Weighted cluster bounds for the attractive Hubbard model on the chain of linked squares at n = 1

Spin-½ electrons move on an infinite one-dimensional lattice with sites A, B, C and D in each cell. Each cell's bonds, with the far end's cell offset in brackets, are of two types:
  α (in squares): A–B, A–C, B–D, C–D
  β (links): D–A(1)
Coordination numbers are 3 for A and D, and 2 for B and C.

  H = −Σ_bonds t T_ij + Σ_sites (U/2) q_i²,

with T_ij = Σ_σ (c†_iσ c_jσ + h.c.) and q_i = n_i − 1. Here t = 1 and U = −3. There is n = 1 electron per site, and e is the ground-state energy per site. How well do clusters of 2 to 8 sites, and stars, bound e from below?

Bounds are rounded outwards (lower ones down, upper ones up), and levels are rounded down unless marked “about”. Unless stated otherwise, gaps and percentages come from the printed numbers.

Single bonds. Sharing each site's terms equally among its bonds writes H as a sum of two-site operators h.
  α, 4 per cell (1 = A, 2 = B): h = −T_12 − 0.5 q_1² − 0.75 q_2². Its covalent and even ionic singlets form [[0, −2], [−2, −1.25]]. With N = 0 to 4 electrons the lowest levels are −1.25, −0.625 − 0.125√65 ≥ −1.6328, −0.625 − 0.125√281 ≥ −2.7204, −0.625 − 0.125√65 ≥ −1.6328 and −1.25.
  β, 1 per cell (1 = D, 2 = A): h = −T_12 − 0.5(q_1² + q_2²). Its covalent and even ionic singlets form [[0, −2], [−2, −1]]. The levels are −1, −1.5, −0.5 − 0.5√17 ≥ −2.5616, −1.5 and −1.
The minima add, so e ≥ [4 × (−2.7204) − 2.5616]/4 = −3.3608.

Stars. Give each site its own terms and half of each of its bonds. Its neighbours then enter through a single orbital 2, with hopping ½√(Σt²).
  A and D: Σt² = 3 × 1², so h = −√0.75 T_12 − 1.5 q_1², with lowest levels −1.5, −0.75 − 0.25√21 ≥ −1.8957, −0.75 − 0.25√57 ≥ −2.6375, −0.75 − 0.25√21 ≥ −1.8957 and −1.5 for N = 0 to 4.
  B and C: Σt² = 2 × 1², so h = −√0.5 T_12 − 1.5 q_1², with lowest levels −1.5, −0.75 − 0.25√17 ≥ −1.7808, −0.75 − 0.25√41 ≥ −2.3508, −0.75 − 0.25√17 ≥ −1.7808 and −1.5 for N = 0 to 4.
So e ≥ [2 × (−2.6375) + 2 × (−2.3508)]/4 ≥ −2.4942.

Upper bounds come from trial states. Uncorrelated sites, filled at random so as to minimize just the on-site terms, have energy −1.5. A BCS state (on-site pair amplitudes up to 0.38) gives e ≤ −2.1613. Matrix-product states of bond dimension 16, 40 and 100 give e ≤ −2.2139, −2.2162 and −2.2172. A gap is the distance from a lower bound to −2.2172, relative to the energy −1.5 + 2.2172 = 0.7172 gained over the uncorrelated sites.

Anderson's clusters. Averaging a ground state over the lattice's symmetries keeps its energy and gives equivalent terms equal means. The equivalent sites are A ~ D and B ~ C. So if a cluster operator h has the same total coefficient, for each type of term, as one cell of H, then 4e = ⟨h⟩, which is at least the lowest level λ of h over all sectors of particle number and Sᶻ. Particle–hole symmetry makes a chemical potential unnecessary. A cluster's means refer to the lowest state of h, or to a mixture if there are several. The table gives the lower bound on e when each total is shared equally, and when the shares are optimized. Sites are named by position, so B1 is site B of cell 1.
row | sites | shape | bonds | largest sector | equal weights | optimized | gap | seconds
(a) | B0 D0 A1 | path | 1α 1β | 9 | −3.0596 | −2.9402 | 101% | <0.1
(b) | B0 C0 D0 A1 | star | 2α 1β | 36 | −2.5807 | −2.4694 | 35% | <0.1
(c) | A0 B0 C0 D0 A1 | 4-ring, one dangling site | 4α 1β | 100 | −2.3789 | −2.3234 | 15% | <0.1
(d) | D0 A1 B1 C1 D1 A2 | 4-ring, two dangling sites | 4α 2β | 400 | −2.3094 | −2.2625 | 6.3% | 0.1
(e) | A0 B0 C0 D0 A1 B1 C1 | 4-ring, three dangling sites | 6α 1β | 1225 | −2.3352 | −2.2728 | 7.8% | 0.6
(f) | A0 B0 C0 D0 A1 B1 C1 D1 | two 4-rings | 8α 1β | 4900 | −2.3436 | −2.2609 | 6.1% | 2
With equal weights (e) and (f) each lose to some smaller cluster. Optimized, (d) with 6 sites beats every equal-weight row.

Number the sites as listed, from 1. Row (a) has bonds α 12, β 23. Its optimized weights round to
  h = −4 T_12 − T_23 − 3.01 q_2² + 0.01 q_3² − 3 q_1².
With 0, 1, 2, … electrons the lowest levels are about −6.00, −7.38, −11.761, −11.761, −11.761, −7.38, −6.00. The proved minimum gives e ≥ −11.7613/4 ≥ −2.9404. A separate certificate, not shown, has less rounded coefficients, and its own minimum over all particle numbers gives −2.9402.

Row (c) has bonds α 12 13 24 34, β 45. Its optimized weights round to
  h = −1.26(T_12 + T_13)/2 − 2.74(T_24 + T_34)/2 − T_45 − 0.26 q_1² − 2.5 q_4² − 0.24 q_5² − 3(q_2² + q_3²)/2.
The levels are about −6.00, −6.82, −8.78, −8.89, −9.293, −8.89, −9.293, −8.89, −8.78, −6.82, −6.00. The proved minimum gives e ≥ −9.2934/4 ≥ −2.3234.

Row (d) has bonds α 23 24 35 45, β 12 56. Its optimized weights round to
  h = −4(T_23 + T_24 + T_35 + T_45)/4 − (T_12 + T_56)/2 + 0.09(q_1² + q_6²)/2 − 3.09(q_2² + q_5²)/2 − 3(q_3² + q_4²)/2.
The levels are about −6.00, −6.68, −8.32, −8.58, −9.050, −9.045, −9.050, −9.045, −9.050, −8.58, −8.32, −6.68, −6.00. The proved minimum gives e ≥ −9.0497/4 ≥ −2.2625.

Row (f) has bonds α 12 13 24 34 56 57 68 78, β 45. In its certificate, h is the sum over rows of the coefficient times the average of the operators.
operators | equal share | mean at equal shares (uncertified) | optimized coefficient, rounded
T_ij on α bonds, total −4:
  T_12, T_13, T_68, T_78 | 1/2 | 1.08 | −1.19
  T_24, T_34, T_56, T_57 | 1/2 | 0.53 | −2.81
q_i² on A and D, total −3:
  q_1², q_8² | 1/2 | 0.74 | −0.09
  q_4², q_5² | 1/2 | 0.64 | −2.91
The terms that leave no choice add −T_45 − 3(q_2² + q_3² + q_6² + q_7²)/4.
The levels are about −6.00, −6.54, −7.89, −8.22, −8.80, −8.87, −9.009, −8.90, −9.043, −8.90, −9.009, −8.87, −8.80, −8.22, −7.89, −6.54, −6.00. The proved minimum gives e ≥ −9.0434/4 ≥ −2.2609. Equal weights let ⟨T_12⟩ exceed ⟨T_24⟩ by 0.55, and the optimum brings both to about 0.87.

Reweighting (f) gains 0.0827, or 65% of its gap at equal weights. By the unrounded bounds of separate runs, reweighting only T_ij gives 45% of that gain and only q_i² gives 10%.

The gap 0.0437 of (f) splits among the terms of H by the difference of their uncertified means:
term | coefficient per site | mean in the bound | in the best trial state | part of the gap
T_ij on α bonds | −1 | 0.8663 | 0.8337 | 0.033
T_ij on β bonds | −0.25 | 1.1217 | 0.9654 | 0.039
q_i² on A and D | −0.75 | 0.6909 | 0.7160 | −0.019
q_i² on B and C | −0.75 | 0.7945 | 0.8070 | −0.009

Result: −2.2609 ≤ e ≤ −2.2172, a gap of 6.1%. The lower bound comes from row (f), as worked above. The best mean-field energy found, −2.1613, is too high by 0.0559 to 0.0996.